An angle-dependent inverse-square term in two dimensions

(a) In polar coordinates in two dimensions, let K = −∇² − 4/r + V(θ)/r² with V = 2 − cos 2θ (ħ²/2m = 1). Decide whether K is bounded below among states odd in θ, and if so enclose its lowest energy E₀ there.
(b) As in (a), with V = 2 − 4 cos 2θ.
(c) As in (a), with V = 2 − 9 cos 2θ.

Bounds are rounded outwards (lower ones down, upper ones up). Gaps and percentages come from the rounded numbers as printed.

(a) Let Λ be the lowest level among states odd in θ of the angular operator H = −d²/dθ² + V. The radial problem has Λ/r², so by Hardy's inequality K is bounded below in this sector if Λ > 0, and not if Λ < 0. Writing ψ = f(θ) sin θ turns H into −Δ + V on f, where Δf = f″ + 2f′ cot θ, with weight sin²θ, and V gains the constant 1. With c = cos θ ∈ [−1, 1] and the constant 1 included, V = 4 − 2c².

For real W(θ), integrating ‖f′ + Wf‖² by parts gives H = A†A + U, with A = d/dθ + W and U = V + div W − W², where div W = W′ + 2W cot θ. As A†A ≥ 0, Λ ≥ inf U, and a number lies under U if the difference can be written with no negative term. With W = ac sin θ, U = a²c⁴ + (−a² + 4a − 2)c² + 4 − a, and inf U is largest near a = 0.527. For W = (13c/25) sin θ,
  div W = 52c²/25 − 13/25 and W² = 169c²/625 − 169c⁴/625
  U = 169c⁴/625 − 119c²/625 + 87/25
  U − 1723/500 = 169c⁴/625 − 119c²/625 + 17/500 = (833/3125)(c² − 5/14)² + 12c⁴/3125 ≥ 0
so Λ ≥ 1723/500 = 3.446.

Take f = 1 + c²/4, so that f′ = −(c/2) sin θ. Averaging over the normalized measure, ⟨cⁿ⁺²⟩/⟨cⁿ⟩ = (n + 1)/(n + 4) and odd moments vanish, so ⟨c²⟩ = 1/4, ⟨c⁴⟩ = 1/8 and ⟨c⁶⟩ = 5/64. Then
  norm = ⟨c⁴/16 + c²/2 + 1⟩ = 1/128 + 1/8 + 1 = 145/128
  kinetic = ⟨−c⁴/4 + c²/4⟩ = −1/32 + 1/16 = 1/32
  potential = ⟨−c⁶/8 − 3c⁴/4 + 4⟩ = −5/512 − 3/32 + 4 = 1995/512
and Λ ≤ (1/32 + 1995/512)/(145/128) = 2011/580 < 3.46725.

So K is bounded below in this sector. Its Friedrichs extension has E₀ = −16/(1 + 2√Λ)², which increases with Λ: E₀ ≥ −16/(1 + 2√(1723/500))² > −0.72042 and E₀ ≤ −16/(1 + 2√(2011/580))² < −0.71693.

So −0.72042 ≤ E₀ ≤ −0.71693, a gap of 0.49% of the binding energy. Numerically (uncertified) E₀ ≈ −0.717014. On the same scale the lower bound misses it by 0.48%, and the upper by 0.012%.

(b) With c = cos θ ∈ [−1, 1] and the constant 1 included, V = 7 − 8c².

With W = (bc³ + ac) sin θ, U = b²c⁸ + (2ab − b²)c⁶ + (a² − 2ab + 6b)c⁴ + (−a² + 4a − 3b − 8)c² + 7 − a, and inf U is largest near a = 2.41 and b = −0.648. For W = (12c/5 − 16c³/25) sin θ,
  div W = −96c⁴/25 + 288c²/25 − 12/5 and W² = −256c⁸/625 + 2176c⁶/625 − 1104c⁴/125 + 144c²/25
  U = 256c⁸/625 − 2176c⁶/625 + 624c⁴/125 − 56c²/25 + 23/5
  U − 107/25 = (1 − c²)[(c² − 1/3)²(5248/1875 − 256c²/625) + (152/16875 − 16c²/1875)] ≥ 0
so Λ ≥ 107/25 = 4.28.

Take f = 1 + 3c²/2 + c⁴/2, so that f′ = (−2c³ − 3c) sin θ. Averaging over the normalized measure, ⟨cⁿ⁺²⟩/⟨cⁿ⟩ = (n + 1)/(n + 4) and odd moments vanish, so ⟨c²⟩ = 1/4, ⟨c⁴⟩ = 1/8, ⟨c⁶⟩ = 5/64, ⟨c⁸⟩ = 7/128 and ⟨c¹⁰⟩ = 21/512. Then
  norm = ⟨c⁸/4 + 3c⁶/2 + 13c⁴/4 + 3c² + 1⟩ = 7/512 + 15/128 + 13/32 + 3/4 + 1 = 1171/512
  kinetic = ⟨−4c⁸ − 8c⁶ + 3c⁴ + 9c²⟩ = −7/32 − 5/8 + 3/8 + 9/4 = 57/32
  potential = ⟨−2c¹⁰ − 41c⁸/4 − 31c⁶/2 − 5c⁴/4 + 13c² + 7⟩ = −21/256 − 287/512 − 155/128 − 5/32 + 13/4 + 7 = 4219/512
and Λ ≤ (57/32 + 4219/512)/(1171/512) = 5131/1171 < 4.38173.

So K is bounded below in this sector. Its Friedrichs extension has E₀ = −16/(1 + 2√Λ)², which increases with Λ: E₀ ≥ −16/(1 + 2√(107/25))² > −0.60617 and E₀ ≤ −16/(1 + 2√(5131/1171))² < −0.59479.

So −0.60617 ≤ E₀ ≤ −0.59479, a gap of 1.9% of the binding energy. Numerically (uncertified) E₀ ≈ −0.595074. On the same scale the lower bound misses it by 1.9%, and the upper by 0.048%.

(c) With c = cos θ ∈ [−1, 1] and the constant 1 included, V = 12 − 18c².

With W = (bc³ + ac) sin θ, U = b²c⁸ + (2ab − b²)c⁶ + (a² − 2ab + 6b)c⁴ + (−a² + 4a − 3b − 18)c² + 12 − a, and inf U is largest near a = 4.88 and b = −1.63. For W = (19c/4 − 3c³/2) sin θ,
  div W = −9c⁴ + 47c²/2 − 19/4 and W² = −9c⁸/4 + 33c⁶/2 − 589c⁴/16 + 361c²/16
  U = 9c⁸/4 − 33c⁶/2 + 445c⁴/16 − 273c²/16 + 29/4
  U − 59/16 = (c² − 1/2)²(1 − c²)(12 − 9c²/4) + (c² − 3/4)² ≥ 0
so Λ ≥ 59/16 = 3.6875.

Take f = 1 + 3c² + 6c⁴, so that f′ = (−24c³ − 6c) sin θ. Averaging over the normalized measure, ⟨cⁿ⁺²⟩/⟨cⁿ⟩ = (n + 1)/(n + 4) and odd moments vanish, so ⟨c²⟩ = 1/4, ⟨c⁴⟩ = 1/8, ⟨c⁶⟩ = 5/64, ⟨c⁸⟩ = 7/128 and ⟨c¹⁰⟩ = 21/512. Then
  norm = ⟨36c⁸ + 36c⁶ + 21c⁴ + 6c² + 1⟩ = 63/32 + 45/16 + 21/8 + 3/2 + 1 = 317/32
  kinetic = ⟨−576c⁸ + 288c⁶ + 252c⁴ + 36c²⟩ = −63/2 + 45/2 + 63/2 + 9 = 63/2
  potential = ⟨−648c¹⁰ − 216c⁸ + 54c⁶ + 144c⁴ + 54c² + 12⟩ = −1701/64 − 189/16 + 135/32 + 18 + 27/2 + 12 = 597/64
and Λ ≤ (63/2 + 597/64)/(317/32) = 2613/634 < 4.1215.

So K is bounded below in this sector. Its Friedrichs extension has E₀ = −16/(1 + 2√Λ)², which increases with Λ: E₀ ≥ −16/(1 + 2√(59/16))² = −16/(1 + √59/2)² > −0.6829 and E₀ ≤ −16/(1 + 2√(2613/634))² < −0.6248.

So −0.6829 ≤ E₀ ≤ −0.6248, a gap of 9.3% of the binding energy. Numerically (uncertified) E₀ ≈ −0.62560. On the same scale the lower bound misses it by 9.2%, and the upper by 0.13%.